Magnetization curves of an Ising model on the centred rectangular lattice, with J₁, J₂, J₄ and J₅

The infinite centred rectangular lattice consists of the integer points (x, y) with x + y even, with metric R² = x² + 2y². Each site has a spin σ = ±1, and H = Σ J σᵢσⱼ, counting each pair once, with couplings labelled by symmetry class.

class | R² | example | pairs per site
1 | 3 | (0,0) to (1,1) | 2
2 | 4 | (0,0) to (2,0) | 1
4 | 11 | (0,0) to (3,1) | 2
5 | 12 | (0,0) to (2,2) | 2

Bound the least energy per site E₀ at each magnetization M from 0 to 1, for (J₁, J₂, J₄, J₅) = (10, −7, 3, 1), (20, 21, −11, 12), (4, 1, 1, 1), (20, 15, 13, 19), (5, 4, 1, 1), (12, 8, 7, 2) and (5, 4, −1, −3).

With spatial averages M = ⟨σ⟩ and C = ⟨σᵢσⱼ⟩, the energy per site is E = 2J₁C₁ + J₂C₂ + 2J₄C₄ + 2J₅C₅. An inequality that holds in every state of a small cluster can be averaged over all the cluster's symmetry images. That makes it a linear constraint on these moments in any configuration, periodic or not. Below, a, b, c, … are the values on a cluster's sites, in order, and brackets give the classes of their pairs. Coexisting domains of two structures attain the chord between their points (M, E). Kanamori's method proves a chord to be E₀ by writing E minus the chord as a sum of nonnegative terms.

For (10, −7, 3, 1), E = 20C₁ − 7C₂ + 6C₄ + 2C₅. A search of periodic cells suggests these structures, with moments (M, C₁, C₂, C₄, C₅):
I: σ = −1 only where x ≡ 0 mod 2 (2-site cell); (0, −1, 1, −1, 1); E = −31
II: σ = −1 only where y ≡ 0 mod 3 (3-site cell); (1/3, −1/3, 1, −1/3, −1/3); E = −49/3
III: σ = +1 everywhere; (1, 1, 1, 1, 1); E = 21

On the pair a (0,0), b (3,1) [in class 4], L₁ = ⟨(1−a)(1−b)⟩ = 1 − 2M + C₄ ≥ 0.
On (0,0), (1,1) [in class 1], L₂ = ⟨(1−a)(1−b)⟩ = 1 − 2M + C₁ ≥ 0.
On the straight row a (0,0), b (1,1), c (2,2) [ab, bc in class 1; ac in 5], ⟨(a+b+c)²⟩ = 3 + 4C₁ + 2C₅ ≥ 1, as the sum is odd, so L₃ = 1 + 2C₁ + C₅ ≥ 0.
Chord I–II is exact, as E − (44M − 31) = 6L₁ + 16L₂ + 2L₃ + 7(1 − C₂) ≥ 0.
On (0,0), (2,2) [in class 5], L₄ = ⟨(1−a)(1−b)⟩ = 1 − 2M + C₅ ≥ 0.
Chord II–III is exact, as E − (56M − 35) = 6L₁ + 20L₂ + 2L₄ + 7(1 − C₂) ≥ 0.

So in a field, with energy E − hM, M = 0 for 0 < h < 44, M = 1/3 for 44 < h < 56 and M = 1 for h > 56. A linear program at fixed M also bounds E₀, starting from the range that the one-site moment leaves each term alone (Fréchet's inequalities). The table gives its bound at the M of I and II as larger clusters are admitted, and the worst gap there, relative to the 31 by which I beats a random arrangement with the same M, which has E = 0.

M | 0 | 1/3 | gap
each term alone (Fréchet) | −35 | −49/3 | 13%
plus L on ≤ 3 sites | −31 | −49/3 | 0

For (20, 21, −11, 12), E = 40C₁ + 21C₂ − 22C₄ + 24C₅. The candidates are:
IV: σ = +1 only where x ≡ 0 mod 3 (3-site cell); (−1/3, −1/3, −1/3, 1, −1/3); E = −151/3
V: σ = −1 only where x ≡ 0 mod 3 (3-site cell); (1/3, −1/3, −1/3, 1, −1/3); E = −151/3
III: M = 1, E = 63

On (1,−1), (0,0), (3,1) [ab in 1; bc in 4; ac in 5], (a−b+c)² ≥ 1 gives L₅ = 1 − C₁ − C₄ + C₅ ≥ 0.
On (0,0), (2,0), (1,1) [ac, bc in 1; ab in 2], (a+b+c)² ≥ 1 gives L₆ = 1 + 2C₁ + C₂ ≥ 0.
Chord IV–V is exact, as E + 151/3 = (22/3)L₃ + (50/3)L₅ + 21L₆ + (16/3)(1 − C₄) ≥ 0.
On (0,0), (2,0) [in class 2], L₇ = ⟨(1−a)(1−b)⟩ = 1 − 2M + C₂ ≥ 0.
Chord V–III is exact, as E − (170M − 107) = 40L₂ + 24L₄ + 21L₇ + 22(1 − C₄) ≥ 0.
So M = 1/3 for 0 < h < 170 and M = 1 for h > 170.

For (4, 1, 1, 1), E = 8C₁ + C₂ + 2C₄ + 2C₅. The candidates are:
I: M = 0, E = −7
II: M = 1/3, E = −3
VI: σ = −1 only where x ≡ 0 mod 4 (4-site cell); (1/2, 0, 0, 0, 0); E = 0
III: M = 1, E = 13

On a (−1,−1), b (0,0), c (2,0), d (1,1) [ab, bd, cd in 1; bc in 2; ac in 4; ad in 5], ⟨(a+b+c+d−1)²⟩ = 5 − 8M + 6C₁ + 2C₂ + 2C₄ + 2C₅ ≥ 1, so L₈ = 2 − 4M + 3C₁ + C₂ + C₄ + C₅ ≥ 0.
Chord I–II is exact, as E − (12M − 7) = 2L₂ + 2L₈ + (1 − C₂) ≥ 0.
Chord II–VI is exact, as E − (18M − 9) = L₁ + 5L₂ + L₄ + L₈ ≥ 0.
Chord VI–III is exact, as E − (26M − 13) = 2L₁ + 8L₂ + 2L₄ + L₇ ≥ 0.
So M = 0 for 0 < h < 12, M = 1/3 for 12 < h < 18, M = 1/2 for 18 < h < 26 and M = 1 for h > 26.

For (20, 15, 13, 19), E = 40C₁ + 15C₂ + 26C₄ + 38C₅. The candidates are:
VII: σ = −1 only where x ≡ 0, 1 mod 4 (4-site cell); (0, 0, −1, 0, −1); E = −53
VIII: σ = −1 only where x ≡ 0, 1 mod 5 (5-site cell); (1/5, 1/5, −3/5, −3/5, −3/5); E = −197/5
VI: M = 1/2, E = 0
III: M = 1, E = 119

On the sites of L₅, (a+b+c)² ≥ 1 gives L₉ = 1 + C₁ + C₄ + C₅ ≥ 0.
Chord VII–VIII is exact, as E − (68M − 53) = 12L₄ + 8L₇ + 7L₈ + 19L₉ ≥ 0.
Chord VIII–VI is exact, as E − ((394/3)M − 197/3) = (38/3)L₁ + (74/3)L₄ + (5/3)L₇ + (40/3)L₈ ≥ 0.
Chord VI–III is exact, as E − (238M − 119) = 26L₁ + 40L₂ + 38L₄ + 15L₇ ≥ 0.
So M = 0 for 0 < h < 68, M = 1/5 for 68 < h < 394/3, M = 1/2 for 394/3 < h < 238 and M = 1 for h > 238. At M = 0 the linear program's bound, with Fréchet's inequalities always kept, drops from −53 to −197/3 without L₉. No other single L matters there.

For (5, 4, 1, 1), E = 10C₁ + 4C₂ + 2C₄ + 2C₅. The candidates are:
I: M = 0, E = −6
V: M = 1/3, E = −10/3
VI: M = 1/2, E = 0
III: M = 1, E = 18

Chord I–V is exact, as E − (8M − 6) = 2L₆ + 2L₈ ≥ 0.
Chord V–VI is exact, as E − (20M − 10) = 4L₂ + 2L₇ + 2L₈ ≥ 0.
Chord VI–III is exact, as E − (36M − 18) = 2L₁ + 10L₂ + 2L₄ + 4L₇ ≥ 0.
So M = 0 for 0 < h < 8, M = 1/3 for 8 < h < 20, M = 1/2 for 20 < h < 36 and M = 1 for h > 36. At M = 0 the linear program's bound drops from −6 to −10 without L₆. No other single L matters there.

For (12, 8, 7, 2), E = 24C₁ + 8C₂ + 14C₄ + 4C₅. The candidates are:
I: M = 0, E = −26
VI: M = 1/2, E = 0
III: M = 1, E = 50

On the parallelogram a (0,0), b (2,0), c (−1,1), d (1,1) [ac, ad, bd in 1; ab, cd in 2; bc in 4], ⟨(a+b+c+d−1)²⟩ = 5 − 8M + 6C₁ + 4C₂ + 2C₄ ≥ 1, so L₁₀ = 2 − 4M + 3C₁ + 2C₂ + C₄ ≥ 0.
Chord I–VI is exact, as E − (52M − 26) = 8L₁ + 6L₂ + 4L₈ + 2L₁₀ ≥ 0.
Chord VI–III is exact, as E − (100M − 50) = 14L₁ + 24L₂ + 4L₄ + 8L₇ ≥ 0.
So M = 0 for 0 < h < 52, M = 1/2 for 52 < h < 100 and M = 1 for h > 100.

For (5, 4, −1, −3), E = 10C₁ + 4C₂ − 2C₄ − 6C₅. The candidates are:
I: M = 0, E = −10
IX: σ = −1 only at (0,0), with periods (2,2), (2,−2) (4-site cell); (1/2, 0, 0, 0, 1); E = −6
III: M = 1, E = 6

On the sites of L₅, (a+b−c)² ≥ 1 gives L₁₁ = 1 + C₁ − C₄ − C₅ ≥ 0.
Chord I–IX is exact, as E − (8M − 10) = 2L₁₀ + 4L₁₁ + 2(1 − C₅) ≥ 0.
Chord IX–III is exact, as E − (24M − 18) = 8L₂ + 4L₇ + 2L₁₁ + 4(1 − C₅) ≥ 0.
So M = 0 for 0 < h < 8, M = 1/2 for 8 < h < 24 and M = 1 for h > 24. At M = 0 the linear program's bound drops from −10 to −14 without L₁₁. No other single L matters there.

The searches whose results were kept took 0.01 s, with candidate clusters and inequalities already listed.